How a potential on N1 polarizes the rest of 1,3,2-diazaborole

1,3,2-Diazaborole, C₂H₅BN₂, is the planar ring NH–BH–NH–CH–CH, numbered 1 to 5 in that order. The ring atoms lie on a circle in the yz plane, with z pointing from its centre to B2 and numbers increasing from +z towards +y, and outside bonds are radial. Its bonds, and their symmetric copies, are N1–B2 = 1.43, N3–C4 = 1.39, C4–C5 = 1.37, N–H = 1.01, B–H = 1.19 and C–H = 1.09 Å. Ĥ is the Coulomb Hamiltonian of 6 π electrons (30 more are frozen) in 5 orbitals: π₁² π₂² π₃² of Hartree–Fock (RHF) in cc-pVDZ, and the 2 virtual π combinations closest to the STO-3G space. Its rounded integrals define a finite-basis problem, not the continuum one. Energies are in Eh, with totals counted from E(RHF) = −212.302 Eh. The Fock levels are π₁ −0.546 (27% each on N1 and N3), π₂ −0.410 (44% each on N1 and N3), π₃ −0.278 (32% each on C4 and C5), π₄ 0.328 (44% each on C4 and C5) and π₅ 0.345 (74% on B2). Percentages are uncertified weights of orbitals on atoms and, below, of vectors in excitations i → a of the RHF determinant (only the largest are listed).

ψ is the lowest of 28 ¹A₁ states (in C₂v), with energy E₀. Let O_b be the number of π electrons on atom b, in Löwdin-orthogonalized projections of the valence STO-3G functions. Adding −εO_a to Ĥ, where a is N1, changes ⟨O_b⟩ by εR_b to first order. Bound R_b, first when b is N3. Bounds are rounded outwards. Widths are taken from the printed bounds; other table entries, intermediate steps and diagnostics use unrounded values.

As an exception, the self-response's ratio to the uncoupled one comes from the printed numbers. Its range is rounded outwards.

R_b = 2⟨f|K⁻¹|g⟩, where K = Ĥ − E₀, and f and g are the parts of O_aψ and O_bψ orthogonal to ψ. An untimed diagonalization, then verified, supplies ψ and the gap in K ⪰ Δ for each symmetry in which f has a part:
symmetry | states | lowest state | Δ | f consists of | ‖f‖ | ‖g‖ | ⟨f, g⟩
¹A₁ | 27 | 79% π₃ → π₅ | 0.375 | 42% π₁ → π₅ and 35% π₂ → π₄ | 0.3701 | 0.3701 | 0.137
¹B₂ | 22 | 64% π₃ → π₄ | 0.384 | 69% π₂ → π₅ and 20% π₁ → π₄ | 0.3719 | 0.3719 | −0.1383

For any x and y, with residuals r = f − Kx and s = g − Ky, J = ⟨f, y⟩ + ⟨x, s⟩ is off by ⟨r|K⁻¹|s⟩. As ‖2K⁻¹ − 1/Δ‖ ≤ 1/Δ, R_b lies in 2J + (⟨r, s⟩ ± ‖r‖‖s‖)/Δ, summed over symmetries (Barnsley–Robinson). With x = y = 0 this is (0.1370 ± 0.3701×0.3701)/0.375 + (−0.1383 ± 0.3719×0.3719)/0.384 ≈ [−0.73, 0.74]. Taking x = f/ω, with f's mean excitation energy ω = 0.506 and 0.513, and y likewise, gives 0.0025 + (0.008386 ± 0.09158×0.09158)/0.375 + (−0.004297 ± 0.06555×0.06555)/0.384 ≈ [−0.020, 0.048]. Later rows make J stationary in larger spaces: the span of O_cψ over all atoms c, or excitations of the determinant. Widths are relative to the uncertified R_b = 0.0201.
x and y | dimension | ms | 2J | centre shift | ± | R_b | relative width | R_a
x = y = 0 | 0 | 1 | 0 | 0.005 | 0.725 | [−0.73, 0.74] | 7310% | [0.00, 1.46]
x ∝ f, y ∝ g | 2 | 1 | 0.0025 | 0.0112 | 0.0336 | [−0.020, 0.048] | 338% | [1.080, 1.148]
span of all O_cψ | 4 | 2 | 0.0016 | 0.0125 | 0.0325 | [−0.019, 0.047] | 328% | [1.081, 1.147]
singles | 6 | 2 | 0.026 | −0.013 | 0.273 | [−0.26, 0.29] | 2740% | [0.92, 1.48]
up to doubles | 27 | 2 | 0.031 | −0.011 | 0.112 | [−0.10, 0.14] | 1190% | [1.05, 1.28]
up to triples | 43 | 1 | 0.0215 | −0.0033 | 0.0108 | [0.007, 0.030] | 114% | [1.115, 1.137]

2J is no bound off the diagonal: it is too high in the row 'singles' and too low in 'x ∝ f, y ∝ g'. The 4 vectors made from the correlated ψ give an interval 3.6 times narrower than the 27 excitations of the determinant.

For all atoms, beside the uncertified sum over uncoupled RHF orbitals:
b | bonds from N1 | ⟨f, g⟩ | uncoupled | x ∝ f, y ∝ g | span of all O_cψ | up to triples | first of all the trial spaces to fix the sign
N1 | 0 | 0.2753 | 0.781 | [1.080, 1.148] | [1.081, 1.147] | [1.115, 1.137] | x ∝ f, y ∝ g
B2 | 1 | −0.1694 | −0.481 | [−0.756, −0.678] | [−0.755, −0.679] | [−0.738, −0.724] | x ∝ f, y ∝ g
C5 | 1 | −0.0896 | −0.127 | [−0.355, −0.295] | [−0.350, −0.295] | [−0.334, −0.319] | x ∝ f, y ∝ g
N3 | 2 | −0.0013 | −0.027 | [−0.020, 0.048] | [−0.019, 0.047] | [0.007, 0.030] | up to triples
C4 | 2 | −0.0150 | −0.145 | [−0.117, −0.058] | [−0.116, −0.061] | [−0.094, −0.080] | x ∝ f, y ∝ g

Alternation of the sign with the number of bonds provably fails at C4. The uncoupled estimate has the wrong sign at N3. By the best bounds on R_a, the self-response is 1.42 to 1.46 times the uncoupled one.